Free energy of a spin-1/2 Heisenberg cluster of seven sites

Quantum spins a, b, c, d, e, f, g of size 1/2 have H = ΣJ S·S′ = a·c + a·e + a·f + 2 (b·e + c·d + d·g + f·g). With ħ and Boltzmann's constant 1, bound F = −T ln Z at T = 1.

Bounds are rounded outwards (lower ones down, upper ones up), and the gaps between them come from the printed numbers.

There are 2⁷ = 128 states. With X = S(S + 1) = 3/4, the means mₙ of Hⁿ over them are m₁ = 0, m₂ = ΣJ²XX′/3 = (3×(3/4)² + 4×4×(3/4)²)/3 = 57/16 and, with no triangles, m₃ = −ΣJ³XX′/6 = −(3×(3/4)² + 4×8×(3/4)²)/6 = −105/32. Exact integer traces give the next ones as 8217/256, −20175/256, 1896801/4096, −14099967/8192.

Adding angular momenta, a·(c + e + f) ≥ −5/4, 2 b·e ≥ −3/2, 2 d·(c + g) ≥ −2 and 2 f·g ≥ −3/2, so H ≥ −25/4. Parallel spins give the ceiling 11/4.

Z/128 is the mean over the spectrum of φ(x) = exp(−x), whose derivatives alternate in sign. A Gauss, Radau or Lobatto rule replaces the spectrum by a few weighted nodes with the same first K moments. It fixes none, one or both of those two ends as nodes, and the others are the roots of an orthogonal polynomial. By Hermite's remainder it overestimates Z if it has a node at −25/4, and otherwise underestimates it.
K = 2: Radau gives (57/682) φ(−25/4) + (625/682) φ(57/100) ≈ 43.29 + 0.52, so F ≥ −8.632.
   Radau gives (121/178) φ(−57/44) + (57/178) φ(11/4) ≈ 2.483 + 0.020, so F ≤ −5.769.
K = 3: Lobatto gives (331/9724) φ(−25/4) + 0.71362 φ(−147/218) + 0.25234 φ(11/4) ≈ 17.63 + 1.40 + 0.02, so F ≥ −7.800.
   Gauss, from the roots of 304x² + 280x − 1083, gives 0.38148 φ(−2.4034) + 0.61852 φ(1.4823) ≈ 4.219 + 0.140, so F ≤ −6.324.
K = 4: Radau, from the roots of 72336x² − 3280x − 217851, gives 0.01516 φ(−25/4) + 0.47155 φ(−1.7129) + 0.5133 φ(1.758) ≈ 7.85 + 2.61 + 0.09, so F ≥ −7.209.
   Radau, from the roots of 15888x² + 45392x − 16755, gives 0.21405 φ(−3.1878) + 0.6114 φ(0.3308) + 0.17459 φ(11/4) ≈ 5.188 + 0.439 + 0.011, so F ≤ −6.581.
K = 5: Lobatto, from the roots of 512272x² + 930744x − 899511, gives 0.0076068 φ(−25/4) + 0.29595 φ(−2.515) + 0.5475 φ(0.6982) + 0.14896 φ(11/4) ≈ 3.940 + 3.660 + 0.272 + 0.010, so F ≥ −6.917.
   Gauss, from the roots of x³ + 2.2922x² − 6.8986x − 4.8847, gives 0.12217 φ(−3.7764) + 0.5089 φ(−0.6159) + 0.3689 φ(2.100) ≈ 5.334 + 0.942 + 0.045, so F ≤ −6.695.
K = 6: Radau, from the roots of x³ + 1.090x² − 6.844x − 1.265, gives 0.004137 φ(−25/4) + 0.1853 φ(−3.141) + 0.4979 φ(−0.1805) + 0.3127 φ(2.231) ≈ 2.143 + 4.285 + 0.596 + 0.034, so F ≥ −6.807.
   Radau, from the roots of x³ + 4.444x² − 0.7510x − 7.154, gives 0.072053 φ(−4.2203) + 0.3790 φ(−1.419) + 0.4295 φ(1.195) + 0.1194 φ(11/4) ≈ 4.903 + 1.566 + 0.130 + 0.008, so F ≤ −6.740.

Twenty traces took <0.01 s. Gaps are relative to −T ln 128 − F, which is 1.90 at the last row's midpoint, and K = 11 is skipped.
K | F ≥ | F ≤ | gap
6 | −6.807 | −6.740 | 3.5%
7 | −6.769 | −6.752 | 0.89%
8 | −6.7596 | −6.7558 | 0.20%
9 | −6.75693 | −6.75636 | 0.030%
10 | −6.756548 | −6.756459 | 0.0047%
12 | −6.7564843 | −6.7564820 | 0.00012%
13 | −6.75648287 | −6.75648257 | 1.6×10⁻⁵%
For the lower bound at K = 6, the bond-by-bond floor −33/4 gives −6.898, and the floor −4.95 from a certified diagonalization gives −6.768.

The susceptibility has χT = tr M²e^(−H/T)/Z, with M = ΣSᶻ. The same rules bound that trace, on the spectrum weighted by M², and it is divided by the opposite bound on Z. The mean of M² over all states is ΣX/3 = 7/4, that of M²H is (2/9)ΣJXX′ = 11/8, and higher powers of H give 391/64, 227/32, 41471/1024, 61641/2048. With K = 12:
T | F ≥ | F ≤ | χT ≥ | χT ≤
4 | −19.883 | −19.882 | 1.407 | 1.408
2 | −10.684 | −10.683 | 1.093 | 1.094
1 | −6.757 | −6.756 | 0.644 | 0.645
1/2 | −5.488 | −5.486 | 0.318 | 0.321
1/4 | −5.22 | −5.14 | 0.18 | 0.45